Ground-state bootstrap of two coupled Kerr oscillators and one linear mode

Bosonic modes a, b and c have, with no cut-off on the number of quanta,
  H = a†²a² + a†a + b†²b² + b†b + c†c − (a†b + b†a) − (a†c + c†a).
Bound its lowest eigenvalue E₀ on both sides.

Bounds, including derived ones, are rounded outwards (lower ones down, upper ones up). Widths, growth factors and percentages come from the printed numbers.

H conserves a†a + b†b + c†c. Means are taken in a ground state, averaged over all phase rotations that fix H and complex conjugation, so they are real. The equations of motion are
  [a, H] = 2a†a² + a − b − c
  [b, H] = 2b†b² − a + b
  [c, H] = −a + c
Stationarity, ⟨[O, H]⟩ = 0, gives
  O = a†b: −2⟨a†b†a²⟩ + 2⟨b†²ab⟩ − ⟨a†a⟩ + ⟨b†b⟩ + ⟨c†b⟩ = 0
  O = c†a: 2⟨a†c†a²⟩ + ⟨a†a⟩ − ⟨c†b⟩ − ⟨c†c⟩ = 0
No operator lowers the ground energy, so ⟨O†[H, O]⟩ ≥ 0:
  O = a: −2⟨a†²a²⟩ − ⟨a†a⟩ + ⟨b†a⟩ + ⟨c†a⟩ ≥ 0
  O = a†: 2⟨a†²a²⟩ + 5⟨a†a⟩ − ⟨b†a⟩ − ⟨c†a⟩ + 1 ≥ 0
  O = b: −2⟨b†²b²⟩ + ⟨b†a⟩ − ⟨b†b⟩ ≥ 0
  O = b†: 2⟨b†²b²⟩ − ⟨b†a⟩ + 5⟨b†b⟩ + 1 ≥ 0
  O = a†a: ⟨b†a⟩ + ⟨c†a⟩ ≥ 0
  O = a†b: 2⟨a†²b†a²b⟩ − 2⟨a†b†²ab²⟩ + ⟨a†b†a²⟩ + 4⟨a†b†ab⟩ − ⟨b†²ab⟩ − ⟨b†c†ab⟩ − 2⟨b†²b²⟩ + ⟨b†a⟩ ≥ 0

For a short certificate, H equals −0.68 + Σ v†Gv, where the positive pivots of G's Gaussian elimination show that it is a sum of squares:
  v = (b†b, b†a, a†b, a†a, 1), G = [0.4288, −0.2505, 0.4158, −0.423315, 0.06785; −0.2505, 0.318, −0.2149, 0.5059, −0.3723; 0.4158, −0.2149, 0.4355, −0.3916, 0.0144; −0.423315, 0.5059, −0.3916, 0.8372, −0.5791; 0.06785, −0.3723, 0.0144, −0.5791, 0.68], pivots ≈ 0.43, 0.17, 0.028, 0.010, 0.017
    v†Gv = 0.8372a†²a² + 0.1143(a†²ab + a†b†a²) − 0.2149(a†²b² + b†²a²) − 0.09313a†b†ab + 0.1653(a†b†b² + b†²ab) + 0.4288b†²b² − 0.003a†a − (a†b + b†a) + b†b + 0.68
  v = (c, a), G = [1, −1; −1, 1.003], pivots ≈ 1.0, 0.0030
    v†Gv = 1.003a†a − (a†c + c†a) + c†c
  v = (b², ab, a²), G = [0.5712, −0.1653, 0.2149; −0.1653, 0.09313, −0.1143; 0.2149, −0.1143, 0.1628], pivots ≈ 0.57, 0.045, 0.022
    v†Gv = 0.1628a†²a² − 0.1143(a†²ab + a†b†a²) + 0.2149(a†²b² + b†²a²) + 0.09313a†b†ab − 0.1653(a†b†b² + b†²ab) + 0.5712b†²b²
So E₀ ≥ −0.68. With squares only, the optimum has ⟨(a†a + b†b − 1)(a†a + b†b − 2)⟩ = −0.12, which no whole number of quanta allows. Imposing (a†a − 1)(a†a − 2) ≥ 0, (b†b − 1)(b†b − 2) ≥ 0 and (a†a + b†b − 1)(a†a + b†b − 2) ≥ 0, chosen near the mean number of quanta that diagonalization gives, closes 4.2% of its distance from the best upper bound found below.

By themselves, squares O†O with O above weight 2 add nothing, since their leading terms can't cancel. They count in the rows that impose both ⟨O†O⟩ ≥ 0 and ⟨O†[H, O]⟩ ≥ 0, which do not use the products. The weights are 1 for a and b and 2 for c. The table has the least and greatest ⟨H⟩ that the constraints allow, for all O up to a weight, from exactly checked semidefinite duals. The width between them is relative to 0.247, the best upper bound's gain over the best coherent state, whose energy is about −0.167.

constraints | free moments | lower | upper | width | seconds
squares only | 12 | −0.653 | none | — | 0.04
squares and such products | 12 | −0.643 | none | — | 0.06
both, weight 2 | 18 | −0.653 | −0.070 | 2.4 | 0.1
both, weight 3 | 45 | −0.507 | −0.214 | 1.2 | 1
both, weight 4 | 88 | −0.414213563 | −0.414213562 | 4.0×10⁻⁹ | 4

A trial state with 18 oscillator states a mode gives E₀ ≤ −0.414213562. With constraints left out at weight 3, each bound's distance from the opposite end of the best interval, [−0.414213563, −0.414213562], grows by the factor in brackets:

restriction | lower | upper
O above weight 2 only annihilates | −0.640 (×2.4) | −0.080 (×1.7)
O above weight 2 has at most one creation operator | −0.574 (×1.7) | −0.085 (×1.6)
no O above weight 2 mixes modes | −0.581 (×1.8) | −0.133 (×1.4)
⟨O†[H, O]⟩ ≥ 0 only to weight 2, stationarity kept | −0.508 (×1.0) | −0.085 (×1.6)
⟨O†O⟩ only to weight 2 | −0.638 (×2.4) | −0.194 (×1.1)

With ⟨H⟩ at most the trial state's energy, the constraints bound other means, beside uncertified values.

mean of | certified at weight 3 | an optimum with squares only
a†a | [0.49, 0.89] | 0.82
b†b | [0.24, 0.52] | 0.42
c†c | [0.24, 0.86] | 0.82
a†²a² | [−0.01, 0.27] | 0.081
a†b + b†a | [0.70, 1.30] | 1.16
a†b†ab | [−0.01, 0.27] | 0.15

The best coherent state, rounded to a = −0.6, b = −0.4 and c = −0.6, gives E₀ ≤ −0.164. On the Fock states |0, 0, 1⟩, |0, 1, 0⟩, |1, 0, 0⟩,
  H = [1, 0, −1; 0, 1, −1; −1, −1, 1],
and the vector (0.71, 0.71, 1) gives E₀ ≤ −0.41420. The ratio ⟨a†²a²⟩/⟨a†a⟩² is in [0, 1.2], which doesn't decide between bunching and antibunching.